The best shape of cluster for the spinless t–V model on the square lattice at n = 1/2

Spinless fermions move on an infinite two-dimensional lattice. The bond vectors, in the lattice basis, are (1,0), (0,1). Each site has four bonds.

  H = Σ_bonds [−t T_ij + V q_i q_j],

with T_ij = c†_i c_j + h.c. and q_i = n_i − ½. Here t = 1 and V = 0.5. There are n = 1/2 fermions per site, and e is the ground-state energy per site.

Which of these clusters of five sites gives the highest lower bound on e? Sites are named by position, so 10 is the site at (1,0).
  (a) 00 01 02 10 12
  (b) 01 02 10 11 21
  (c) 01 10 11 12 21
  (d) 00 01 02 10 11

Bounds are rounded outwards (lower ones down, upper ones up), and a tiny safety margin can shift even round values. Gaps come from the printed numbers.

Averaging a ground state over the lattice's symmetries keeps its energy and gives equivalent terms equal means. So if a cluster operator h has the same total coefficient, for each type of term, as one cell of H, then e = ⟨h⟩, which is at least the lowest level λ of h over all sectors of particle number. Particle–hole symmetry makes a chemical potential unnecessary. A cluster's means refer to the lowest state of h, or to a mixture if there are several. A cell has two bonds, so with the sites numbered as listed, equal weights are:
cluster | bonds | shape | weight of a bond | of a site
(a) | 12 14 23 35 | path | 1/2 | 1/5
(b) | 12 14 34 45 | tree | 1/2 | 1/5
(c) | 13 23 34 35 | star | 1/2 | 1/5
(d) | 12 14 23 25 45 | 4-ring, one dangling site | 2/5 | 1/5

Upper bounds come from trial states. Uncorrelated sites, filled at random, have energy 0. A Hartree–Fock state in a doubled cell (densities that differ by up to 0.33 on equivalent sites) gives e ≤ −0.8581. Separate strips holding 9/10 of the bonds, in matrix-product states of bond dimension 50, give e ≤ −0.8129. A gap is the distance from a lower bound to −0.8581, relative to the energy 0.8581 gained over the uncorrelated sites.

N lists the particle numbers in one optimal mixture, with uncertified probabilities.
cluster | equal weights | optimized weights | gap | N | seconds
(a) | −1.4909 | −1.4504 | 69% | 2 (0.50), 3 (0.50) | <0.1
(b) | −1.4275 | −1.2475 | 45% | 1 (0.10), 2 (0.40), 3 (0.40), 4 (0.10) | <0.1
(c) | −1.0800 | −1.0800 | 26% | 1 (0.50), 4 (0.50) | <0.1
(d) | −1.2156 | −1.1117 | 30% | 2 (0.50), 3 (0.50) | <0.1

Cluster (c) is best either way. More bonds do not settle it: (d) has 5, against 4 in (c). Reweighting helps (b) most, by 0.1800.

The weights of (a) round to
  h = −1.35(T_12 + T_23)/2 − 0.65(T_14 + T_35)/2 + 0.63(q_1 q_2 + q_2 q_3)/2 + 0.37(q_1 q_4 + q_3 q_5)/2.
With 0, 1, 2, … fermions the lowest levels are about 0.25, −1.03, −1.450, −1.450, −1.03, 0.25. The proved minimum gives e ≥ −1.4504.

The weights of (d) round to
  h = −0.95(T_12 + T_25)/2 − 0.93(T_14 + T_45)/2 − 0.12 T_23 + 0.87(q_1 q_2 + q_2 q_5)/2 + 0.25(q_1 q_4 + q_4 q_5)/2 − 0.12 q_2 q_3.
The levels are about 0.25, −0.97, −1.112, −1.112, −0.97, 0.25. The proved minimum gives e ≥ −1.1118. A separate certificate, not shown, has less rounded coefficients, and its own minimum over all particle numbers gives −1.1117.

For (c) the weights round to
  h = −2(T_13 + T_23 + T_34 + T_35)/4 + (q_1 q_3 + q_2 q_3 + q_3 q_4 + q_3 q_5)/4.
The levels are about 0.25, −1.080, −1.064, −1.064, −1.080, 0.25. The proved minimum gives e ≥ −1.0800.

The gap 0.2219 of (c) splits among the terms of H by the difference of their uncertified means:
term | coefficient per site | mean in the bound | in the best trial state | part of the gap
T_ij | −2 | 0.4914 | 0.3958 | 0.191
q_i q_j | 1 | −0.0971 | −0.0665 | 0.031

Two shapes can share H, each adding its own λ. Pairing (c) with (a), (b) or (d) gains nothing at this precision.

Result: −1.0800 ≤ e ≤ −0.8581, a gap of 26%. The lower bound comes from cluster (c), as worked above.

With V set to zero, the optimized bounds become (a) −1.3334, (b) −1.1548, (c) −1.0001 and (d) −1.0001, so now (c) and (d) tie for best.